Li²⁺ in a hemisphere: hypervirial bounds

In atomic units, H = −½∇² − 3/r acts in the 3D continuum region r < 1, z > 0, with ψ = 0 at r = 1 and ψ = 0 on the flat part of the boundary. Use moments of the density to locate E, the second level with the angular factor cos θ, and its force on the wall at r = R = 1, meaning −∂E/∂R at fixed potential. Levels are counted within that sector.

Bounds, including intermediate ones, are rounded outwards (lower ones down, upper ones up). Gaps come from the printed numbers.

With r = x and e = 2E, u = r × (radial function) obeys −u″ + Qu = eu, where Q = 2/x² − 6/x. Let ∫u² dx = 1 and w = u′(1)². For g(0) = 0, the commutator with g∂ + ∂g gives ⟨Dg⟩ = g(1)w, where Dg = ½g‴ + 2(e − Q)g′ − Q′g. So
  g = x: w = 2e + 6⟨1/x⟩
  g = x²: w = 4e⟨x⟩ − 4⟨1/x⟩ + 18
  g = x³: w = 6e⟨x²⟩ − 5 + 30⟨x⟩
  g = x⁴: w = 8e⟨x³⟩ + 42⟨x²⟩
  g = x⁵: w = 10e⟨x⁴⟩ + 14⟨x²⟩ + 54⟨x³⟩
  g = x⁶: w = 12e⟨x⁵⟩ + 40⟨x³⟩ + 66⟨x⁴⟩
  g = x⁷: w = 14e⟨x⁶⟩ + 81⟨x⁴⟩ + 78⟨x⁵⟩
  g = x⁸: w = 16e⟨x⁷⟩ + 140⟨x⁵⟩ + 90⟨x⁶⟩
If Dg > 0 inside and g(1) ≤ 0, the two sides have opposite signs, so no level has that e. Dg is linear in e, so checking two energies excludes all between. The windows below are placed knowing the levels, from local-energy bounds.

g = 2x + 3x² − 198x³ + 843x⁴ − 1386x⁵ + 1006x⁶ − 270x⁷ has g(1) = 0 and
  x·Dg = e(4x + 12x² − 1188x³ + 6744x⁴ − 13860x⁵ + 12072x⁶ − 3780x⁷) + 1044x − 5940x² + 16002x³ − 34604x⁴ + 44526x⁵ − 21060x⁶.
At e = 20 that is 1124x − 5700x² − 7758x³ + 100276x⁴ − 232674x⁵ + 220380x⁶ − 75600x⁷, which stays above 4.8x on 0 < x < 1, coming closest near x = 0.35.
At e = 23 that is 1136x − 5664x² − 11322x³ + 120508x⁴ − 274254x⁵ + 256596x⁶ − 86940x⁷, which stays above 0.75x on 0 < x < 1, coming closest near x = 0.74.
This excludes 20 ≤ e ≤ 23.

g = x − 16x² + 176x³ − 1110x⁴ + 3607x⁵ − 6333x⁶ + 6123x⁷ − 3078x⁸ + 630x⁹ has g(1) = 0 and
  x·Dg = e(2x − 64x² + 1056x³ − 8880x⁴ + 36070x⁵ − 75996x⁶ + 85722x⁷ − 49248x⁸ + 11340x⁹) + 70 − 1168x + 5280x² + 3878x³ − 58542x⁴ + 77985x⁵ + 46674x⁶ − 138420x⁷ + 64260x⁸.
At e = 27 that is 70 − 1114x + 3552x² + 32390x³ − 298302x⁴ + 1051875x⁵ − 2005218x⁶ + 2176074x⁷ − 1265436x⁸ + 306180x⁹, which stays above 0.86 on 0 < x < 1, coming closest near x = 0.52.
At e = 38 that is 70 − 1092x + 2848x² + 44006x³ − 395982x⁴ + 1448645x⁵ − 2841174x⁶ + 3119016x⁷ − 1807164x⁸ + 430920x⁹, which stays above 0.31 on 0 < x < 1, coming closest near x = 0.32.
This excludes 27 ≤ e ≤ 38.

Local-energy bounds show that the second level is the only one between e = 38 and 74, with the next Δ ≈ 57.3 higher. For each degree of g, linear programs extend chains of excluded windows inwards from those two values until the steps become small, each aimed part of the way to the known level and checked exactly. On what is left, any g with g(1) = 1 puts w between the extremes of Dg.
degree | new windows | e ≥ | e ≤ | gap/Δ | w ≥ | w ≤ | seconds
4 | 0 | 38 | 74 | 0.63 | – | – | 0.05
6 | 0 | 38 | 74 | 0.63 | – | – | 0.07
8 | 0 | 38 | 74 | 0.63 | – | – | 0.1
10 | 3 | 42 | 74 | 0.56 | – | – | 0.2
12 | 15 | 44.4 | 46.3 | 0.033 | 103.5 | 107.3 | 0.6
14 | 15 | 45.22 | 45.42 | 0.0035 | 105.12 | 105.51 | 0.7
16 | 15 | 45.284 | 45.298 | 2.4e-4 | 105.245 | 105.272 | 1
The best of these give 22.6420 ≤ E ≤ 22.6490, and the force w/(2R³) = w/2 lies between 52.622 and 52.636.

The eigenfunction has e ≈ 45.3, ⟨1/x⟩ ≈ 2.446, ⟨x⟩ ≈ 0.5357 and ⟨x²⟩ ≈ 0.3466 (uncertified), so the first relation reads w ≈ 90.6 + 14.7 ≈ 105.